Sum-rule bounds on the polarizability of H₃BF⁻

H₃BF⁻ has B–F in that order along the threefold axis z, and one H in the yz plane. It has B–H = 1.26 Å, B–F = 1.44 Å and ∠HBF = 111°. Ĥ is the Coulomb Hamiltonian of 6 electrons (12 more are frozen) in 6 orbitals: 5a₁² 2e⁴ of Hartree–Fock (RHF) in aug-cc-pVDZ, and the 3 virtual combinations spanning their coupled response to an electric field along z. Its rounded integrals define a finite-basis problem, not the continuum one. Energies are in Eh, with totals counted from E(RHF) = −125.912 Eh. The Fock levels are 5a₁ −0.353 (38% on H), 2e −0.183 (60% on H), v₁ 0.429 and v₂ 0.526. Percentages are uncertified weights of orbitals on sets of like atoms and, below, of vectors in excitations i → a of the RHF determinant (only the largest are listed).

ψ is the lowest of 95 ¹A′ states (in Cs). An excited state n, at ω above it, has strength s = |⟨n|Z|ψ⟩|², where Z sums the electrons' coordinates. Bound α_zz = 2Σs/ω in atomic units, from the sums m_k = Σsωᵏ, which are expectation values in ψ, and a sharp floor under ω. Bounds are rounded outwards. Widths are taken from the printed bounds; other table entries, intermediate steps and diagnostics use unrounded values.

Z takes ψ into 94 excited ¹A′ states, as 60% 2e → v₂ and 39% 5a₁ → v₁. The lowest (97% 2e → v₁) has ω ≥ Δ = 0.364. Both ψ and Δ come from an untimed diagonalization, and are then verified. The sums are m₀ = 5.51723, m₁ = 2.89974, m₂ = 1.52757 and m₃ = 0.808051. Putting every ω at Δ gives Unsöld's α_zz ≤ 2m₀/Δ = 11.034/0.364 ≈ 30.4. The mean is a₁ = m₁/m₀ = 0.52558, so by convexity α_zz ≥ 11.034/0.52558 ≈ 20.99. With the variance b₁² = m₂/m₀ − a₁² ≈ 0.00064, the worst case is a 2×2 matrix with elements a₁, b₁ and a* that has one level at Δ. That needs a* = 0.364 + 0.00064/(0.52558 − 0.364) ≈ 0.3680, so α_zz ≤ 11.034/(0.52558 − 0.00064/0.3680) < 21.065. From m₃ the true element is a₂ ≈ 0.9442, and 11.034/(0.52558 − 0.00064/0.9442) ≈ 21.021 is a lower bound again. In general the sums through m_2k fix k Lanczos steps, and α_zz = 2m₀/(a₁ − b₁²/(a₂ − b₂²/…)). As the derivatives of 1/ω alternate in sign, this is too low when cut off after a_k (Gauss), and too high when closed by the a* that puts a pole at Δ (Radau):
k | a_k | b_k | a* | α_zz ≥ | ≤ | width/middle
1 | 0.5256 | 0.02530 | 0.3680 | 20.994 | 21.065 | 0.34%
2 | 0.9442 | 0.3179 | 0.5394 | 21.0219 | 21.0287 | 0.032%
3 | 0.9966 | 0.4432 | 0.7936 | 21.0252 | 21.0266 | 0.0067%

The 3 steps take 0.4 ms. At k = 2, Gauss puts the rounded strengths 5.497 at 0.524 and 0.020 at 0.946, and Radau 0.031 at 0.364, 5.478 at 0.526 and 0.008 at 1.119. The uncertified spectrum's main lines are 2.77 at 0.511 (98% 2e → v₂) and 2.73 at 0.539 (98% 5a₁ → v₁). Radau's pole at Δ gives 0.82% of its bound, but that level is dark. The upper side has 43% of the unrounded slack. The oscillator strengths sum to 2m₁ = 5.80, against 6 active electrons.

For comparison, coupled Hartree–Fock with all electrons and all of aug-cc-pVDZ gives α_zz = 26.0 (uncertified). At a frequency ν < 0.364, 2/ω becomes 1/(ω − ν) + 1/(ω + ν). At k = 3, the ν² coefficient of α_zz lies in [76.542, 76.626], and α_zz(ν) in:
ν | k = 1 | k = 2 | k = 3
0.11 | [21.956, 22.055] | [21.989, 22.001] | [21.9941, 21.9968]
0.22 | [25.45, 25.73] | [25.512, 25.555] | [25.524, 25.539]
0.33 | [34.6, 37.4] | [34.81, 35.39] | [34.86, 35.14]

Changing B–F from 1.44 Å, with new orbitals:
B–F | Δ | m₀ | a₁ | b₁ | α_zz at k = 1 | at k = 3
1.30 Å | 0.346 | 5.174 | 0.5207 | 0.0290 | [19.871, 19.964] | [19.9151, 19.9171]
1.70 Å | 0.372 | 6.019 | 0.5044 | 0.0445 | [23.86, 24.11] | [23.9655, 23.9680]
1.90 Å | 0.362 | 6.102 | 0.4792 | 0.0731 | [25.46, 26.19] | [25.9093, 25.9168]
2.30 Å | 0.308 | 5.123 | 0.4510 | 0.142 | [22.7, 25.3] | [24.729, 24.811]

So α_zz is higher at 1.90 Å than at any other value shown.